²⁹Na in the d5/2–s1/2–d3/2 shell model with pairing and quadrupole forces

²⁹Na is modelled as three protons and ten neutrons outside an inert ¹⁶O core, in the finite basis of the orbits 0d5/2, 1s1/2 and 0d3/2 at ε = 0, 0.9 and 5.1 MeV. They interact only through isovector pairing of time-reversed states, with G = 0.8 MeV (so that a J = 0 pair in one orbit gains (j + ½)G), and the force −0.4 MeV·(r₁r₂/b²)² P₂(cos θ₁₂) between distinct nucleons, for oscillator orbitals of length b. Bound the ground-state energy E, the lowest of 1,935 levels.

Bounds are rounded outwards (lower ones down, upper ones up). Gaps come from the printed numbers, and each set of other percentages is rounded to sum to 100%, counting any unlisted rest.

Diagonal elements of the interaction V, in MeV:
d5/2–d5/2, J = 0…5: −3.52, −0.74, −0.11, 0.46, 0.56, −0.40
d5/2–s1/2, J = 2, 3: 0.16, −0.80 (T = 0) and −0.16, 0.80 (T = 1)
d5/2–d3/2, J = 1…4: −0.87, 0.30, 0.43, −0.40 (T = 0) and −0.70, −0.08, 0.80, −0.16 (T = 1)
s1/2–s1/2, J = 0, 1: −0.80, 0
s1/2–d3/2, J = 1, 2: −0.80, −0.16 (T = 0) and 0.80, 0.16 (T = 1)
d3/2–d3/2, J = 0…3: −2.58, −0.20, 0.59, −0.20
Between J = 0 pairs in d5/2, s1/2, d3/2, V ≈ [−3.52, −2.77, −2.30; −2.77, −0.80, −2.26; −2.30, −2.26, −2.58].

Average over all determinants of protons (d5/2)³, neutrons (d5/2)⁶ (s1/2)² (d3/2)². Pair counts times means of the unrounded V, isospin 0 then 1, are 10.5·(−0.160) + 25.5·0.064 for d5/2–d5/2, 3·(−0.400) + 15·0.400 for d5/2–s1/2, 3·(−0.070) + 15·0.070 for d5/2–d3/2, 1·(−0.800) for s1/2–s1/2, 4·0.400 for s1/2–d3/2 and 1·0.060 for d3/2–d3/2. With Σε = 12, this centroid gives E ≤ 18.46.

H is the sum over 78 pairs of V + (ε₁ + ε₂)/12, whose lowest eigenvalues, with their (J, T), are at least −7.077 (0, 1), −2.363 (1, 0), −1.745 (3, 0) and −1.604 (2, 1). So E ≥ 78·(−7.077) ≥ −552.01. By Sasaki's bound one pair state holds at most (13 − 1)/2 = 6 pairs, so filling the multiplets gives E ≥ 18·(−7.077) + 18·(−2.363) + 42·(−1.745) ≥ −243.21.

Minimizing ⟨H⟩ over two-body density matrices that obey necessary conditions gives a lower bound. Coupled to good angular momentum, the matrix has 63 entries, with ⟨T²⟩ ≥ 63/4. D, Q and G require ⟨O†O⟩ ≥ 0 for O = aa, a†a† and a†a, and T1 and T2 require ⟨O†O + OO†⟩ ≥ 0 for a†a†a† and a†a†a, in blocks labelled by the rank and isospin of O. Where a row's optimum clearly violates a block not yet imposed, one is named. The last row gives up isospin averaging, to fix exactly Z = 3 valence protons.
conditions | blocks, largest size | E ≥ | gap | violated eigenvalue | time
D | 10, 5 | −552.00 | 5861% | G(1, 0): −8.4 | 20 ms
DQ | 20, 5 | −379.01 | 4053% | G(1, 0): −4.5 | 30 ms
DG | 22, 8 | −16.92 | 270% | Q(1, 0): −0.12 | 50 ms
DQG | 32, 8 | −10.76 | 205% | T2(1/2, 1/2): −0.26 | 60 ms
+T1 | 45, 22 | −3.20 | 126% | T2(1/2, 1/2): −0.12 | 0.1 s
+T2 | 60, 66 | 1.49 | 77% | – | 0.9 s
+sharp Z | 64, 130 | 4.61 | 45% | – | 14 s
From above, Hartree–Fock (0.2 s) gives 13.60 and diagonalization (1,935 states, 0.1 s) gives 8.89. So 4.61 ≤ E ≤ 8.89 MeV, with the lower bound from the +sharp Z row, whose own certificate isn't printed. Gaps to that upper bound are shares of 9.57 MeV, the trial state's gain below the centroid.

In the trial state, the DQG certificate's squares make up its gap of 19.65 MeV (G 60%, Q 39%, D 1%). Of its 12 G blocks, these matter most. Listed, from unrounded values, are the lowest eigenvalue at the DQ optimum, the MeV lost if the block is dropped, its squares' value in the trial state, and the main transitions in its leading square (where that is well determined).
block | eigenvalue | loss | value | transitions
(1, 0) | −4.50 | 23 | 1.78 | 45% d5/2→d5/2, 28% d3/2→d5/2, 27% d3/2→d3/2
(3, 0) | −4.50 | 11 | 2.28 | 29% d5/2→d5/2, 29% s1/2→d5/2, 21% d5/2→s1/2
(2, 0) | −4.50 | 7.2 | 1.66 | 64% d3/2→d5/2, 17% d5/2→d5/2, 5% d3/2→s1/2
(5, 0) | −3.75 | 1.5 | 0.98 | 100% d5/2→d5/2
(1, 1) | −1.17 | 1.3 | 3.88 | 34% d3/2→d5/2, 32% s1/2→s1/2, 15% d5/2→d3/2
(0, 0) | 4.90 | 1.0 | 0.71 | –
(4, 0) | −4.11 | 0.98 | 0.52 | 73% d3/2→d5/2, 27% d5/2→d3/2

The orbits' occupations (uncertified), and the number of pairs in the fullest J = 0 isotriplet, with I the total spin:
optimum | d5/2 | s1/2 | d3/2 | pairs | ⟨I²⟩
DQ | 7.00 | 2.00 | 4.00 | 55.23 | −542.3
DQG | 7.12 | 1.98 | 3.89 | 3.36 | 0.0
+T1 | 7.42 | 2.44 | 3.14 | 3.19 | 0.0
+T2 | 7.83 | 2.37 | 2.80 | 2.65 | 1.3
Hartree–Fock | 8.35 | 2.34 | 2.30 | 1.60 | 13.2
diagonalization | 8.15 | 2.21 | 2.64 | 2.24 | 8.8

The lowest level of each of these spins, with the same H, has these two lower bounds and upper bound:
I | DQG | +T2, proton number fixed exactly | E ≤
1/2 | −10.68 | 4.74 | 9.74
3/2 | −10.39 | 5.29 | 10.23
5/2 | −9.90 | 6.30 | 8.89
7/2 | −9.20 | 7.80 | 12.33
9/2 | −8.28 | 9.85 | 13.18
11/2 | −7.01 | 12.49 | 16.84
13/2 | −5.18 | 15.72 | 18.48
These figures can't order I = 1/2, 3/2 or 7/2 against I = 5/2. Above the I = 5/2 level, I = 9/2 lies at 0.96 to 6.88, I = 11/2 lies at 3.60 to 10.54 and I = 13/2 lies at 6.83 to 12.18 MeV.